Classical Heisenberg spins on the ABC-stacked triangular lattice, with J₁, J₂, J₃ and J₄

The infinite ABC-stacked triangular lattice consists of the integer points (x, y, z) with x − y ≡ z mod 3, with metric R² = x² + xy + y² + 4z². Each site has a classical unit vector S in three dimensions, and H = Σ J Sᵢ·Sⱼ, counting each pair once, with couplings labelled by symmetry class.

class | R² | example | pairs per site
1 | 3 | (0,0,0) to (1,1,0) | 3
2 | 5 | (0,0,0) to (1,0,1) | 3
3 | 8 | (0,0,0) to (0,2,1) | 3
4 | 9 | (0,0,0) to (3,0,0) | 3

Bound the ground-state energy per site, E₀, for (J₁, J₂, J₃, J₄) = (8, 1, −4, −3), (4, 1, −1, −1), (−8, 4, 7, 6) and (3, 2, 1, 2).

Decimal bounds are rounded outwards (lower ones down, upper ones up). The field that saturates the spins is rounded up, and gaps come from the printed bounds.

The Luttinger–Tisza method relaxes |S| = 1 on every site to ⟨|S|²⟩ = 1 on average. The energy is then a quadratic form in Fourier modes, so E₀ ≥ min λ(k), where λ is Λ = ½ Σ J e^(ik·r), summed over the separations r. Here k·r = ux + vy + wz.
Λ = J₁(cos(2u−v) + cos(u+v) + cos(u−2v)) + J₂(cos(u+w) + cos(u−v−w) + cos(v−w)) + J₃(cos(2u−w) + cos(2u−2v+w) + cos(2v+w)) + J₄(cos 3u + cos(3u−3v) + cos 3v)

Symmetric points of the zone give:
k₁ = (0°, 0°, 0°): 3J₁ + 3J₂ + 3J₃ + 3J₄
k₂ = (0°, 0°, 180°): 3J₁ − 3J₂ − 3J₃ + 3J₄
k₃ = (−60°, 60°, 60°): J₂ − J₁ − 3J₃ − J₄
k₄ = (60°, −60°, 120°): 3J₃ − J₁ − J₂ − J₄

For (8, 1, −4, −3), in terms of each class's mean C = ⟨Sᵢ·Sⱼ⟩, the energy per site is E = 24C₁ + 3C₂ − 12C₃ − 9C₄ ≥ −48. A squared sum of the spins a, b, c, … of a cluster is never negative, and averaging it over the cluster's symmetry images constrains these means. Brackets give the classes of its pairs. Elaborate squares can do better than simple ones, but are listed only where they match the best bound from λ.
On the octahedron a (0,0,0), b (1,1,0), c (−1,2,0), d (1,0,1), e (−1,1,1), f (0,2,1) [ab, ac, bc, de, df, ef in class 1; ad, ae, bd, bf, ce, cf in 2; af, be, cd in 3], ⟨|d + e + f − a − b − c|²⟩ = 6 + 12C₁ − 12C₂ − 6C₃, so L₁ = 1 + 2C₁ − 2C₂ − C₃ ≥ 0.
On the triangle a (0,0,0), b (3,0,0), c (1,0,1) [ac in 2; bc in 3; ab in 4], L₂ = ⟨|a − b + c|²⟩ = 3 + 2C₂ − 2C₃ − 2C₄ ≥ 0.
On a (2,−1,0), b (0,0,0), c (3,0,0), d (1,1,0), e (1,0,1) [ab, ac, ad, bd, cd in 1; ae, be, de in 2; ce in 3; bc in 4], ⟨|a + 2b − c + d + e|²⟩ = 8 + 6C₁ + 8C₂ − 2C₃ − 4C₄, so L₃ = 4 + 3C₁ + 4C₂ − C₃ − 2C₄ ≥ 0. So E + 237/10 = (33/5)L₁ + (9/10)L₂ + (18/5)L₃ ≥ 0.
In floating point, λ = 6, 24, 8, −18 at the symmetric points. The least found is −22.9706, at k = (105°, −15°, 120°). A grid of N steps along each reciprocal period misses at most B(2π/N)²/8, where B sums bounds on Λ's second derivatives in those phases. With B = 109, the grids N = 8, 64, 8192 (refined only where needed, in interval arithmetic) each have the least λ = −22.97056, and so prove E₀ ≥ −31.4, −23.11, −22.9706, in 0.1 s.
Coplanar spins at azimuth k·r on the site at r, with k = (105°, −15°, 120°), all at polar angle 90° (as whenever none is given), have C = (−0.471405, −0.138071, 1/3, 0.804738) and E ≤ −22.9705. So −22.9706 ≤ E₀ ≤ −22.9705. Relative to the size of the upper bound, the gaps were 109% (bonds), 3.2% (squares) and 0.00044% (Luttinger–Tisza, all from the grid and rounding). The lower bound used only ⟨|S|²⟩ = 1, so it holds for every mode. The uniform mode has eigenvalue 6, so at magnetization M, E ≥ −22.9706 + 28.9706M², and a field h ≥ 57.95, which adds −hM, saturates the spins.

For (4, 1, −1, −1), E = 12C₁ + 3C₂ − 3C₃ − 3C₄ ≥ −21.
On (2,−1,0), (0,0,0), (1,1,0) [all pairs in class 1], ⟨|a + b + c|²⟩ = 3 + 6C₁, so L₄ = 1 + 2C₁ ≥ 0. So E + 39/4 = (3/2)L₁ + (3/2)L₃ + (9/4)L₄ ≥ 0.
Here λ = 9, 9, 1, −7 at the symmetric points. The least found is −9.5185, at k = (108.2°, −11.8°, 120°). With B = 42, the grids N = 8, 64, 8192 have the least λ = −9.4853, −9.5090, −9.5185, and so prove E₀ ≥ −12.8, −9.560, −9.5186, in 0.1 s.
Coplanar spins with k = (108.2°, −11.8°, 120°) have C = (−0.481511, −0.111022, 0.259021, 0.876752) and E ≤ −9.5185. So −9.5186 ≤ E₀ ≤ −9.5185. The gaps were 121% (bonds), 2.4% (squares) and 0.0011% (Luttinger–Tisza, all from the grid and rounding).

For (−8, 4, 7, 6), E = −24C₁ + 12C₂ + 21C₃ + 18C₄ ≥ −75.
On the sites of L₂, ⟨|a + b + 2c|²⟩ = 6 + 4C₂ + 4C₃ + 2C₄, so L₅ = 3 + 2C₂ + 2C₃ + C₄ ≥ 0.
On the sites of L₃, ⟨|3b + 2c + 3e − a − d|²⟩ = 24 − 18C₁ + 6C₂ + 12C₃ + 12C₄, so L₆ = 4 − 3C₁ + C₂ + 2C₃ + 2C₄ ≥ 0. So E + 39 = 2L₅ + 8L₆ + (1 + C₃) ≥ 0.
Here λ = 27, −39, −15, 19 at the symmetric points. The least found is −39, at k₂.
Collinear spins with k = (0°, 0°, 180°) have C = (1, −1, −1, 1) and E = −39. So E₀ = −39. The gaps were 92% (bonds) and 0 (squares).

For (3, 2, 1, 2), E = 9C₁ + 6C₂ + 3C₃ + 6C₄ ≥ −24.
On the centred triangle a (0,0,0), b (3,0,0), c (1,1,0), d (0,3,0) [ac, bc, cd in 1; ab, ad, bd in 4], L₇ = ⟨|2a + 2b + c + 2d|²⟩ = 13 + 12C₁ + 24C₄ ≥ 0.
On the sites of L₁, ⟨|a + b + c + d + e + f|²⟩ = 6 + 12C₁ + 12C₂ + 6C₃, so L₈ = 1 + 2C₁ + 2C₂ + C₃ ≥ 0. So E + 25/4 = (1/4)L₇ + 3L₈ ≥ 0.
Here λ = 24, 6, −6, −4 at the symmetric points. The least found is −25/4, at k = (92.4°, 46.2°, 143.4°).
Coplanar spins with k = (92.4°, 46.2°, 143.4°) have C = (−0.1667407, −0.2709166, −0.1246852, −0.4582963) and E ≤ −6.2499. So −25/4 ≤ E₀ ≤ −6.2499. The gaps were 284% (bonds) and 0.0016% (squares, at the level of rounding).